Moment hierarchy for the mixed-field Ising antiferromagnet on the J₁–J₂ pyrochlore lattice, J = (1, 0.5), g = 12, h = 4

Spins 1/2 with Pauli matrices X, Y, Z sit on the infinite J₁–J₂ pyrochlore lattice. Its 3D cell has four sites (A1 to A4), and A2(0,0,1) is A2 shifted by (0,0,1) cells. Each cell's 36 bonds form two symmetry classes:
class 1, J₁ = 1: A1–A2, A1–A2(0,0,1), A1–A3, A1–A3(1,0,0), A1–A4, A1–A4(0,1,0), A2–A3(1,0,0), A2–A3(0,0,−1), A2–A4(0,1,0), A2–A4(0,0,−1), A3–A4, A3–A4(−1,1,0) (first neighbours, making a connected net)
class 2, J₂ = 0.5: A1–A2(−1,0,0), A1–A2(0,−1,0), A1–A2(1,0,1), A1–A2(0,1,1), A1–A3(0,1,0), A1–A3(0,0,−1), A1–A3(1,−1,0), A1–A3(1,0,1), A1–A4(1,0,0), A1–A4(0,0,−1), A1–A4(−1,1,0), A1–A4(0,1,1), A2–A3, A2–A3(0,1,0), A2–A3(1,0,−1), A2–A3(1,−1,−1), A2–A4, A2–A4(1,0,0), A2–A4(0,1,−1), A2–A4(−1,1,−1), A3–A4(−1,0,0), A3–A4(0,1,0), A3–A4(−1,0,−1), A3–A4(0,1,1) (second neighbours, making a connected net)
H = Σ J ZᵢZⱼ − h Σ Xᵢ − g Σ Zᵢ counts each bond once, with g = 12 and h = 4. Bound the ground-state energy per site, e.

Bounds and proved ranges are rounded outwards (lower ends down, upper ends up). Gaps and percentages come from the printed numbers.

Let z₁, z₂ be the means of ⟨ZZ⟩ over each class, x that of ⟨X⟩ over the sites and m that of ⟨Z⟩ over the sites. Then e = 3z₁ + 3z₂ − 4x − 12m. Squares give a first bound. Products are symmetrized, so that anticommuting strings cancel, and a string outside H is bounded by ±1.
Call A1 site 0 and A2, A3, A4, A2(0,0,1), A3(1,0,0), A4(0,1,0), A2(−1,0,0), A2(0,−1,0), A3(0,1,0), A3(0,0,−1), A4(1,0,0), A4(0,0,−1), A2(1,0,1), A2(0,1,1), A3(1,−1,0), A3(1,0,1), A4(−1,1,0), A4(0,1,1) sites 1 to 18, with T₁ = Z₀Z₁+Z₀Z₂+Z₀Z₃+Z₀Z₄+Z₀Z₅+Z₀Z₆, T₂ = Z₀Z₇+Z₀Z₈+Z₀Z₉+Z₀Z₁₀+Z₀Z₁₁+Z₀Z₁₂+Z₀Z₁₃+Z₀Z₁₄+Z₀Z₁₅+Z₀Z₁₆+Z₀Z₁₇+Z₀Z₁₈, T₃ = X₀ and T₄ = Z₀. For V = −0.9 − 0.07 T₁ − 0.03 T₂ + 0.62 T₃ + T₄,
  0 ≤ V² = 0.81 + 0.126 T₁ + 0.054 T₂ − 1.116 T₃ − 1.8 T₄ + 0.0049 T₁² + 0.0042 T₁T₂ − 0.0868 T₁T₃ − 0.14 T₁T₄ + 0.0009 T₂² − 0.0372 T₂T₃ − 0.06 T₂T₄ + 0.3844 T₃² + 1.24 T₃T₄ + T₄².
On average T₁ = 6z₁, T₂ = 12z₂, T₃ = x, T₄ = m, T₁² ≤ 12 + 12z₁ + 12z₂, T₁T₂ ≤ 48 + 12z₁ + 12z₂, T₁T₃ = 0, T₁T₄ = 6m, T₂² ≤ 120 + 12z₁ + 12z₂, T₂T₃ = 0, T₂T₄ = 12m, T₃² = 1, T₃T₄ = 0 and T₄² = 1, so 0.876 z₁ + 0.768 z₂ − 1.116 x − 3.36 m ≥ −2.5628.
Multiplying by 25/7 gives e ≥ −9.15286 + R, with the remainder R = −0.12858 z₁ + 0.25715 z₂ − 0.01429 x (rounded away from zero). Since z₁ ≤ 1, z₂ ≥ −1 and x ≤ 1, R ≥ −0.40002. So e ≥ −9.5529.

Any state bounds e from above. These repeat a unit along the given cell vectors, perhaps with commuting or disjoint gates on top, so that interval arithmetic can evaluate them on the infinite lattice.
optimized unit | repeated by | e ≤
four unentangled spins | (1,0,0) (0,1,0) (0,0,1) | −8.3188
four spins with 36 commuting gates exp(−iθSᶻSᶻ), one a bond, in local axes | (1,0,0) (0,1,0) (0,0,1) | −8.3638
one 16-site cluster | (1,0,2) (1,0,0) (1,−2,0) | −8.3440
one 16-site cluster joined by four 4-site gates | (1,0,2) (1,0,0) (1,−2,0) | −8.3564

The matrix ⟨P†Q⟩ over any list of operators is positive semidefinite in every state. A ground state averaged over symmetries keeps its energy, so entries can be equated under translations and 48 point operations, and many vanish or coincide by spin symmetries and time reversal. Optimizing over the remaining entries, or moments, is a semidefinite program, whose dual certificate is verified in interval arithmetic. The list is centred on A1, with 1 included, and reach is the sum of an operator's sites' distances from the centre, in bonds. For example, with A1, A2, A2(−1,0,0), A3 as sites 0 to 3, the matrix's real part includes
P \ Q | Z₀ | Z₁ | Z₂ | Z₃ | iY₀
Z₀ | 1 | z₁ | z₂ | z₁ | x
Z₁ | z₁ | 1 | ⟨Z₁Z₂⟩ | z₂ | 0
Z₂ | z₂ | ⟨Z₁Z₂⟩ | 1 | z₁ | 0
Z₃ | z₁ | z₂ | z₁ | 1 | 0
iY₀ | x | 0 | 0 | 0 | 1

rung | operators added (how many) | moments | e ≥ | relative gap to −8.3638 | uncertified z₁, z₂, x, m | seconds
1 | X, Y, Z to reach 1 (57); H's own bond strings to reach 1 (18) | 83 | −8.3861 | 0.27% | 0.41, 0.42, 0.72, 0.67 | <0.1
2 | H's own bond strings to reach 2 (66) | 226 | −8.3859 | 0.26% | 0.41, 0.42, 0.72, 0.67 | 0.3
3 | other Pauli strings on bonds to reach 1 (144) | 584 | −8.3787 | 0.18% | 0.42, 0.43, 0.73, 0.67 | 2

Starting from rung 3's −8.3787, each group of operators is either dropped or extended by one shell:
operators | e ≥ if dropped | next reach (how many) | moments | e ≥ if extended
X, Y, Z | −8.3808 | not run | – | –
H's own bond strings | −8.3790 | not run | – | –
other Pauli strings on bonds | −8.3859 | not run | – | –
Dropping other Pauli strings on bonds costs most, 0.0072 or 48% of that rung's gap.

Rung 3 raises the −9.5529 worked out above to −8.3787, with a separate certificate that isn't printed. So −8.3787 ≤ e ≤ −8.3638, which is 0.0450 to 0.0599 below the unentangled state's −8.3188. Minimizing and maximizing a mean under rung 3 and e ≤ −8.3638 bounds it too.
symmetry-averaged mean | rung 3, uncertified | best trial state | proved range
z₁ | 0.421 | 0.437 | 0.363 to 0.480
z₂ | 0.427 | 0.445 | 0.369 to 0.485
x | 0.728 | 0.730 | not run
m | 0.668 | 0.674 | 0.629 to 0.706
ZZ on A1–A1(1,0,0) (2 steps) | 0.476 | not run | 0.404 to 0.529
ZZ on A1–A1(1,−1,0) (2 steps) | 0.480 | not run | 0.402 to 0.534

At other values of h, rung 3 and a state with commuting gates, its repeating unit and angles chosen afresh for each row, give these bounds, beside the rung's uncertified means:
h | e ≥ | e ≤ | relative gap | z₁ | z₂ | x | m | ZZ on A1–A1(1,0,0)
1 | −6.4431 | −6.4179 | 0.39% | 0.61 | 0.62 | 0.52 | 0.80 | 0.72
2 | −7.0186 | −6.9977 | 0.30% | 0.54 | 0.55 | 0.62 | 0.75 | 0.61
3 | −7.6722 | −7.6548 | 0.23% | 0.48 | 0.48 | 0.68 | 0.71 | 0.54
5 | −9.1244 | −9.1115 | 0.14% | 0.38 | 0.38 | 0.76 | 0.63 | 0.43
6 | −9.9008 | −9.8893 | 0.12% | 0.34 | 0.34 | 0.79 | 0.60 | 0.39
8 | −11.5230 | −11.5139 | 0.079% | 0.28 | 0.28 | 0.83 | 0.55 | 0.32